Bounds on the addition energy of a seven-site cluster with nine bonds in the Hubbard model

The seven sites have one orbital each, and the nine bonds are 1–2–3–4, 1–3, 1–4, 1–6, 1–7, 2–4 and 3–5. The Hamiltonian is H = −t Σ hᵢⱼ + U Σ nᵢ↑nᵢ↓, where hᵢⱼ = Σσ (c†ᵢσ cⱼσ + h.c.) hops along a bond. Here t = −1 and U = 8, so energies are in units of |t|.

E(N) is the lowest energy of this finite lattice model with N electrons and any spin. We bound Δ = E(9) + E(7) − 2E(8).

Bounds are rounded outwards (lower ones down, upper ones up). Differences and percentages come from the printed numbers.

The one-electron levels are −1.891, −1.455, −1, 0, 0.270, 0.828 and 3.248, so eight free electrons close a shell below a gap of 0.270. Site by site, the frontier orbitals are (0, 0, 0, 0, 0, 0.71, −0.71) at 0 and (0.08, −0.37, 0.19, −0.37, 0.72, 0.29, 0.29) at 0.270.

energy | N = 7 | N = 8 | N = 9 | second difference
free electrons | −8.692 | −8.692 | −8.422 | 0.270
least interaction energy | 0 | 8 | 16 | 0
best determinant found (upper bounds) | −1.704 | 4.772 | 11.161 | −0.087
Lanczos vector (upper bounds) | −2.280 | 3.845 | 10.051 | 0.081

The Lanczos vectors have spins 1/2, 0 and 1/2. To prove Δ > 0, lower bounds on E(7) and E(9) must add up to more than 2×(3.845) = 7.690. For each N we minimize ⟨H⟩ over moments for which ⟨A†B⟩ is a positive semidefinite matrix and ⟨A†(Σnᵢ − N)⟩ = 0, averaging over the four permutations of the sites that preserve H, and verify the dual solution in interval arithmetic. For N = 7 and 9 every multiplet has a member with total Sᶻ = ½, so that is fixed too. At odd N, operators that lead to an impossible sector are set to annihilate the state. Rung 0 draws A and B from 1, cᵢσ, nᵢ, nᵢ↑nᵢ↓, cᵢ↑cᵢ↓ and the spins Sᵢ, and each later rung adds a family, all together with adjoints, spin-rotated images and i ↔ j.

rung | added | most moments | seconds | E(7) ≥ | E(8) ≥ | E(9) ≥ | Δ ≥ | Δ ≤
0 | – | 165 | 0.2 | −8.072 | −0.502 | 7.577 | −8.185 | 8.775
1 | nᵢ↓cᵢ↑ on the 7 sites | 233 | 0.2 | −3.303 | 2.596 | 9.424 | −1.569 | 2.579
2 | Sᶻᵢcⱼ↑ + S⁻ᵢcⱼ↓ on the 9 bonds | 515 | 0.8 | −2.426 | 3.432 | 9.934 | −0.182 | 0.907
3 | Sᶻᵢcₖ↑ + S⁻ᵢcₖ↓ on the 10 pairs i, k two bonds apart | 959 | 2.9 | −2.338 | 3.561 | 9.978 | −0.050 | 0.649
4 | Sᵢ×Sⱼ on the 9 bonds | 993 | 3.2 | −2.338 | 3.561 | 9.978 | −0.050 | 0.649
5 | c†ᵢσ cⱼσ′ and cᵢσ cⱼσ′ on the 9 bonds | 1249 | 4.8 | −2.332 | 3.579 | 9.996 | −0.026 | 0.613
6 | nᵢcⱼ↑ on the 9 bonds | 1649 | 7.2 | −2.324 | 3.657 | 10.022 | 0.008 | 0.457
7 | S⁺ᵢcⱼ↓ on the 9 bonds | 2010 | 14 | −2.316 | 3.657 | 10.027 | 0.021 | 0.457

Rung 6 is the first to prove Δ > 0. By the last, eight electrons are favoured over both 7 and 9 for every chemical potential between 3.845 + 2.316 = 6.161 and 10.027 − 3.845 = 6.182. Rung 3 shows that the determinants' −0.087 is too low. The last brackets on the three energies are 0.036, 0.188 and 0.024 wide, which makes that on Δ 0.436 wide, or 538% of the trial states' |Δ|.

Rung 7 gives these bounds when it is told less about the sector.

rung 7 with | E(7) ≥ | E(8) ≥ | E(9) ≥ | Δ ≥ | Δ ≤
no condition on Sᶻ | −2.325 | 3.657 | 10.016 | 0.001 | 0.457
only ⟨Σnᵢ⟩ = N | −2.325 | 3.656 | 10.016 | 0.001 | 0.459

These are some of the last rung's uncertified moments, with the symmetry-averaged trial states' in brackets.

moment | N = 7 | N = 8 | N = 9
⟨n₁⟩ | 0.993 (0.991) | 1.221 (1.365) | 1.399 (1.404)
⟨n₂⟩ | 1.014 (1.016) | 1.230 (1.205) | 1.416 (1.409)
⟨n₃⟩ | 0.991 (0.989) | 1.127 (0.997) | 1.415 (1.420)
⟨n₅⟩ | 0.995 (0.995) | 1.040 (0.998) | 1.116 (1.105)
⟨n₆⟩ | 0.997 (0.997) | 1.076 (1.115) | 1.119 (1.127)
Σ⟨nᵢ↑nᵢ↓⟩ | 0.257 (0.253) | 1.187 (1.179) | 2.106 (2.108)

Around other electron numbers, rung 7 gives:

N | E(N) ≥ | E(N) ≤ | Δ ≥ | trial Δ | Δ ≤
4 | −4.883 | −4.836 | – | – | –
5 | −4.863 | −4.810 | 0.385 | 0.538 | 0.644
6 | −4.352 | −4.246 | 1.313 | 1.402 | 1.614
7 | −2.316 | −2.280 | 3.865 | 4.159 | 4.231
8 | 3.657 | 3.845 | 0.021 | 0.081 | 0.457
9 | 10.027 | 10.051 | 1.356 | 1.574 | 1.622
10 | 17.801 | 17.831 | 0.334 | 0.361 | 0.421
11 | 25.969 | 25.972 | 0.278 | 0.309 | 0.315
12 | 34.421 | 34.422 | – | – | –